10 repelling beads joined by 12 springs

Classical beads a to j move in three dimensions. Each of the springs ab, bc, bh, bi, cd, ce, ef, ej, fg, fh, fi, hi has the energy r²/2, and each of the 45 pairs of beads adds 1/r, r being their distance. Springs can cross. Enclose the lowest energy E₀.

Bounds are rounded outwards (lower ones down, upper ones up), the best c down, and energies in other dimensions up. Gaps come from the printed bounds.

For any w > 0, 1/r ≥ m(w) − wr²/2 with m = (3/2)w^(1/3), and equality at w = 1/r³. Giving each pair a weight w leaves Σ m(w) plus a quadratic form in the positions, with the matrix Ω = L − L(w), where L is the springs' graph Laplacian and L(w) that of the weights. So Ω ⪰ 0 proves E₀ ≥ Σ m(w).

Equal weights. The degrees are 1, 4, 3, 1, 3, 4, 1, 3, 3, 1, and det(λ − L) = λ(λ − 4)(λ² − 4λ + 2)(λ² − 6λ + 4)(λ⁴ − 10λ³ + 30λ² − 32λ + 10). Its lowest nonzero root, 0.5372, must cover the eigenvalue 10w of L(w), so w = 0.05372 and E₀ ≥ 25.46.

Paths. There are 12, 17, 13, 3 pairs at graph distances D = 1, 2, 3, 4. Try w = c/D³. By Cauchy–Schwarz a pair's r² is at most D times the sum of r² along a shortest path, so it loads each spring there by c/D², shared equally among such paths. The loads, divided by c, are
bc ef: 1 + 5/4 + 5/9 + 1/16 = 2.8681
ce: 1 + 4/4 + 5/9 + 2/16 = 2.6806
ab fg: 1 + 3/4 + 3/9 + 2/16 = 2.2083
cd ej: 1 + 2/4 + 5/9 + 1/16 = 2.1181
bh bi fh fi: 1 + (5/2)/4 + 2/9 + (1/2)/16 = 1.8785
hi: 1
Loads up to 1 keep Ω ⪰ 0, so c ≈ 0.3487. The unrounded c gives m ≈ 1.05575, 0.52788, 0.35192, 0.26394 and E₀ ≥ 27.00. Testing Ω directly allows c = 0.4785, for 30.01.

Free weights. E is convex in the Gram matrix of the beads, so its minimum in 9 dimensions is easy to find, and its unrounded distances give the best w, here rounded down.
pairs | D | r | w | m
ab fg | 1 | 1.337 | 0.418 | 1.1215
bc ef | 1 | 1.557 | 0.264 | 0.9623
bh bi fh fi | 1 | 1.246 | 0.516 | 1.2031
cd ej | 1 | 1.287 | 0.469 | 1.1654
ce | 1 | 1.479 | 0.309 | 1.0141
hi | 1 | 0.919 | 1.28 | 1.6287
ac eg | 2 | 2.552 | 0.0601 | 0.5876
ah ai gh gi | 2 | 2.306 | 0.0815 | 0.6503
bd fj | 2 | 2.593 | 0.0573 | 0.5783
be cf | 2 | 2.338 | 0.0782 | 0.6414
bf | 2 | 2.056 | 0.115 | 0.7294
ch ci eh ei | 2 | 2.241 | 0.0888 | 0.6692
cj de | 2 | 2.487 | 0.065 | 0.6031
ad gj | 3 | 3.149 | 0.032 | 0.4762
ae cg | 3 | 3.633 | 0.0208 | 0.4125
af bg | 3 | 3.329 | 0.0271 | 0.4506
bj df | 3 | 3.609 | 0.0212 | 0.4151
dh di hj ij | 3 | 3.469 | 0.0239 | 0.4321
dj | 3 | 3.063 | 0.0347 | 0.4893
ag | 4 | 4.520 | 0.0108 | 0.3316
aj dg | 4 | 4.875 | 0.00863 | 0.3077
Ω has the diagonal 0.26, 1.987, 1.556, 0.264, 1.556, 1.987, 0.26, 0.3, 0.3, 0.264, and exact elimination finds only the positive pivots 0.260, 0.682, 1.01, 0.06, 0.454, 1.50, 0.003, 0.01, 0.001. So E₀ ≥ 31.455. Weights of 14 digits (<0.01 s) give 31.471178, and with the best of 150 descents in 3D,
31.471178 ≤ E₀ ≤ 31.471179.

Relative to the upper bound, the gap is 19% with equal weights, 14% with paths, 4.6% with the best c and under 0.0001% with free weights. The relaxed optimum spans 3 dimensions (numerically), with Σx² = 18.1, 15.1, 0.422 along its principal axes. The best energies found in 1D (44.3897) and in 2D (31.6898) obey the same bound.